The scattering length of the potential r³e^(−r) in the s wave, bounded by its Born series

In the continuum in three dimensions, H = −∇² + g v(r) (ħ = 1, mass ½), with v(r) = r³e^(−r). At zero energy and ℓ = 0 the radial function R approaches 1 − a/r. How tightly do N Born terms confine a at g = 0.6 and g = −0.048, and what changes with v multiplied by e^(−r)?

Bounds are rounded outwards (lower ones down, upper ones up), as is the limit on the eigenvalues x, but coefficients in formulas go to the nearest. Percentages, except shares of μ, come from the printed numbers.

Expand r R = Σ(−g)ⁿfₙ from the free solution f₀ = r. Later orders are bounded and solve −fₙ₊₁″ = v fₙ with fₙ₊₁(0) = 0. Then a = m₀g − m₁g² + m₂g³ − …, with mₙ = fₙ₊₁(∞).

v f₀ = r⁴e^(−r)
f₁ = 120 − (120 + 96r + 36r² + 8r³ + r⁴)e^(−r)
m₀ = 120
v f₁ = 120r³e^(−r) − (120r³ + 96r⁴ + 36r⁵ + 8r⁶ + r⁷)e^(−2r)
f₂ = 8685/4 − (2880 + 2160r + 720r² + 120r³)e^(−r) + (2835/4 + 18693r/16 + 7353r²/8 + 3573r³/8 + 561r⁴/4 + 231r⁵/8 + 15r⁶/4 + r⁷/4)e^(−2r)
m₁ = 8685/4 = 2171.25
m₂ = 268711235/6561, m₃ ≈ 775641.1, m₄ ≈ 1.469621×10⁷, m₅ ≈ 2.784671×10⁸, m₆ ≈ 5.276492×10⁹

These are moments of a positive measure μ on the eigenvalues x of the Birman–Schwinger kernel K = √v (−∇²)⁻¹ √v, and a = ∫ g dμ/(1 + gx). Here Tr K = 24 and Tr K² = 2925/8 = 365.625, which exceeds each x², so 0 < x < 1/0.052. For g > −0.052, Jensen's inequality for dμ shows that 120g/(1 + 579g/32) is below a for repulsion and above it for attraction. For x dμ it gives a ≤ 120g − (8685g²/4)/(1 + 18.8628g). For (1 − 0.052x)dμ, whose mean is (m₁ − 0.052m₂)/(m₀ − 0.052m₁) ≈ 5.85575, it gives a ≥ 10.2013g/(1 + 5.85575g) + 109.799g/(1 + 250g/13). With m₀m₂ − m₁² = 7011475325/34992, m₀m₃ − m₁m₂ ≈ 4151600 and m₁m₃ − m₂² ≈ 6730200, the two-point Gauss rule sharpens the first formula to (120g + 315.047g²)/(1 + 20.7191g + 33.5883g²). Decimals are shown rounded, while these formulas, the Born sums and the bounds use unrounded ones. The tables use such rules for N moments, fixing nodes at the ends of the range as needed (Radau, Lobatto), and gaps are relative to a as found by direct integration.

At g = 0.6 the series diverges, its radius being below m₀/m₁ ≈ 0.05527:
N | Born sum | lower | upper | gap
1 | 72.00 | 5.74 | 72.0 | 900%
2 | −709.6 | 6.07 | 9.66 | 49%
3 | 8137 | 6.61 | 8.55 | 26%
4 | −92390 | 7.26 | 8.29 | 14%
5 | 1050000 | 7.276 | 7.397 | 1.6%
6 | −1.194×10⁷ | 7.3628 | 7.393 | 0.41%
7 | 1.358×10⁸ | 7.3631 | 7.36599 | 0.039%
Direct integration (uncertified) gives 7.36557, so the upper bound has 90% of the slack at N = 4.

At g = −0.048 the sector has no bound state, since 0.048 < 0.052:
N | Born sum | lower | upper | gap
1 | −5.760 | −74.9 | −5.7 | 114%
2 | −10.76 | −70.8 | −43.8 | 44%
3 | −15.29 | −69.2 | −58.6 | 17%
4 | −19.41 | −66.8 | −60.748 | 10%
5 | −23.15 | −61.31 | −60.7948 | 0.85%
6 | −26.56 | −60.814 | −60.796383 | 0.029%
7 | −29.66 | −60.79661 | −60.79640001 | 0.00035%
Direct integration (uncertified) gives −60.79640028, so the four-term sum misses by 68% and the Gauss rule by 0.080%.

With v multiplied by e^(−r):
v f₀ = r⁴e^(−2r)
f₁ = 15/8 − (15/8 + 3r + 9r²/4 + r³ + r⁴/4)e^(−2r)
m₀ = 15/8 = 1.875
v f₁ = 15r³e^(−2r)/8 − (15r³/8 + 3r⁴ + 9r⁵/4 + r⁶ + r⁷/4)e^(−4r)
f₂ = 8685/8192 − (45/32 + 135r/64 + 45r²/32 + 15r³/32)e^(−2r) + (2835/8192 + 18693r/16384 + 7353r²/4096 + 3573r³/2048 + 561r⁴/512 + 231r⁵/512 + 15r⁶/128 + r⁷/64)e^(−4r)
m₁ = 8685/8192 ≈ 1.060181
m₂ ≈ 0.6249365, m₃ ≈ 0.3698545
Now Tr K = 3/4 = 0.75, so 0 < x < 1/1.33. For g > −1.33, 1.34806g/(1 + 0.492548g) + 0.526941g/(1 + 100g/133) ≤ a ≤ 15g/8 − (8685g²/8192)/(1 + 0.589462g). At g = 0.6 that is 0.84220 ≤ a ≤ 0.84306, around the integrated 0.84295282, a gap of 0.10% instead of 26%. The Gauss rule (15g/8 + 0.153831g²)/(1 + 0.647473g + 0.0328011g²) gives a ≥ 0.84295211. Numerically, the largest x is 1/1.689 instead of 1/0.05277, and its share of μ 95% again.